Ground-state bootstrap of a Fermi–Pasta–Ulam–Tsingou chain with fixed ends

On the whole of ℝ², with ħ = 1, H = ½(p_x² + p_y²) + V and
  V = 0.5[x² + (y − x)² + y²] + 0.25[x³ + (y − x)³ − y³] + 0.5[x⁴ + (y − x)⁴ + y⁴] − 3y².
Bound the ground energy E₀ on both sides.

Bounds, including derived ones, are rounded outwards (lower ones down, upper ones up). Widths, growth factors and percentages come from the printed numbers, and keep two significant digits.

Expanded, V = x⁴ − 2x³y + 3x²y² − 2xy³ + y⁴ + 0.75x²y − 0.75xy² + x² − xy − 2y². The partial derivatives of V are
  V_x = 4x³ − 6x²y + 6xy² − 2y³ + 1.5xy − 0.75y² + 2x − y
  V_y = −2x³ + 6x²y − 6xy² + 4y³ + 0.75x² − 1.5xy − x − 4y
Stationarity, ⟨[H, O]⟩ = 0, gives
  O = xp_x: ⟨p_x²⟩ = 4⟨x⁴⟩ − 6⟨x³y⟩ + 6⟨x²y²⟩ − 2⟨xy³⟩ + 1.5⟨x²y⟩ − 0.75⟨xy²⟩ + 2⟨x²⟩ − ⟨xy⟩
  O = yp_y: ⟨p_y²⟩ = −2⟨x³y⟩ + 6⟨x²y²⟩ − 6⟨xy³⟩ + 4⟨y⁴⟩ + 0.75⟨x²y⟩ − 1.5⟨xy²⟩ − ⟨xy⟩ − 4⟨y²⟩
  O = p_x: 4⟨x³⟩ − 6⟨x²y⟩ + 6⟨xy²⟩ − 2⟨y³⟩ + 1.5⟨xy⟩ − 0.75⟨y²⟩ + 2⟨x⟩ − ⟨y⟩ = 0
  O = p_y: −2⟨x³⟩ + 6⟨x²y⟩ − 6⟨xy²⟩ + 4⟨y³⟩ + 0.75⟨x²⟩ − 1.5⟨xy⟩ − ⟨x⟩ − 4⟨y⟩ = 0
So E₀ = ⟨ε⟩, with ε = 3x⁴ − 6x³y + 9x²y² − 6xy³ + 3y⁴ + 1.875x²y − 1.875xy² + 2x² − 2xy − 4y².

Every state has ⟨O†O⟩ ≥ 0, and the ground state also has ⟨O†[H, O]⟩ ≥ 0, as O cannot lower its energy. For O = ∂_x + W, with a polynomial W, these are ⟨P⟩ ≥ 0 and ⟨N⟩ ≥ 0, where
  P = xV_x + W² − W_x, N = ½V_xx − 2WV_x + 0.5|∇W|², and likewise in the other variables.

From below:
  O = ∂_x − 0.3 + 2.5x − 1.2y + 0.2x² + 0.1xy: P₁ = 4.04x⁴ − 5.96x³y + 6.01x²y² − 2xy³ + x³ + 1.52x²y − 0.99xy² + 8.13x² − 7.06xy + 1.44y² − 1.9x + 0.62y − 2.41
  O = ∂_y − 0.4 − 1.2x + 0.8y + 0.5x² − 0.6xy + 0.4y²: P₂ = 0.25x⁴ − 2.6x³y + 6.76x²y² − 6.48xy³ + 4.16y⁴ − 1.2x³ + 2.99x²y − 3.42xy² + 0.64y³ + 1.04x² − 2.44xy − 3.68y² + 1.56x − 1.44y − 0.64
  ε − 0.5P₁ − 0.5P₂ = 0.855x⁴ − 1.72x³y + 2.615x²y² − 1.76xy³ + 0.92y⁴ + 0.1x³ − 0.38x²y + 0.33xy² − 0.32y³ − 2.585x² + 2.75xy − 2.88y² + 0.17x + 0.41y + 1.525
This equals −0.96 + vᵀGv, where the positive pivots of G's Gaussian elimination show that it is a sum of squares:
  v = (y², xy, x², y, x, 1), G = [0.92, −0.88, 0.831, −0.16, −0.023, −1.48; −0.88, 0.953, −0.86, 0.188, −0.05, 1.41; 0.831, −0.86, 0.855, −0.14, 0.05, −1.36; −0.16, 0.188, −0.14, 0.08, −0.035, 0.205; −0.023, −0.05, 0.05, −0.035, 0.135, 0.085; −1.48, 1.41, −1.36, 0.205, 0.085, 2.485], pivots ≈ 0.92, 0.11, 0.066, 0.032, 0.052, 0.033
Hence E₀ ≥ −0.96.

Give weight 1 to x and y and weight 2 to each momentum. Both conditions, for all O up to a total weight, and stationarity, for products of two such O, form a semidefinite program in the moments. Its least and greatest ⟨H⟩ bound E₀, and its duals are checked exactly. The width between the bounds is relative to the zero-point energy, E₀ − min V ≈ 3.11.

constraints | free moments | lower | upper | width | seconds
⟨V⟩ with position moments only | 14 | −2.8573 | none | — | 0.02
weight 2, without ⟨O†[H, O]⟩ ≥ 0 | 11 | −0.68 | none | — | 0.03
weight 2 (8 operators) | 15 | −0.68 | 1.08 | 0.57 | 0.04
weight 3 (16 operators) | 33 | 0.184 | 0.76 | 0.19 | 0.1
weight 4 (30 operators) | 50 | 0.25439 | 0.48 | 0.073 | 0.5
weight 5 (50 operators) | 83 | 0.255193 | 0.25575 | 1.8×10⁻⁴ | 2
weight 6 (80 operators) | 113 | 0.25520768 | 0.25520805 | 1.2×10⁻⁷ | 12

Trial states give E₀ ≤ 0.44 (Hartree product) and E₀ ≤ 0.25520777 (44 oscillator states a variable). The bootstrap's upper bound passes the first at weight 5.

With constraints left out at weight 5, each bound's distance from the opposite end of the best interval, [0.25520768, 0.25520777], grows by the factor in brackets:

restriction | lower | upper
momenta appear in no product | 0.173 (×5600) | 0.84 (×1100)
no O above weight 2 mixes variables | 0.239 (×1100) | 0.61 (×650)
⟨O†O⟩ only without momenta | 0.25501 (×13) | 0.302 (×86)
⟨O†[H, O]⟩ ≥ 0 only to weight 4, stationarity kept | 0.25439 (×55) | 0.48 (×410)
no O of weight 5 acts on y | 0.25457 (×43) | 0.43 (×320)

The same constraints bound other means. The further columns are uncertified.

mean of | certified at weight 5 | a loose optimum at weight 2, without ⟨O†[H, O]⟩ ≥ 0 | Hartree product state
x | [0.5589, 0.5606] | 0.071 | 0.68
y | [1.0524, 1.0555] | 0.11 | 1.22
x² | [0.55437, 0.55477] | 0.57 | 0.61
y² | [1.5563, 1.5578] | 1.80 | 1.69
xy | [0.76318, 0.76401] | 0.83 | 0.83
x⁴ | [0.62606, 0.62664] | 0.66 | 0.69
p_x² | [1.50258, 1.50341] | 1.30 | 1.68

The variance of y is at least 0.442, so the dipole sum rule makes its polarizability at least 4 × 0.442² ≥ 0.781. A Gaussian with variances 0.15 and 0.17, centred at (0.69, 1.2), gives E₀ ≤ 0.491, above the best upper bound by 7.6% of the zero-point energy. The harmonic approximation min V + ½Σω, with min V ≈ −2.857 and ω ≈ 2.52, 4.23, gives 0.518, which is provably too high.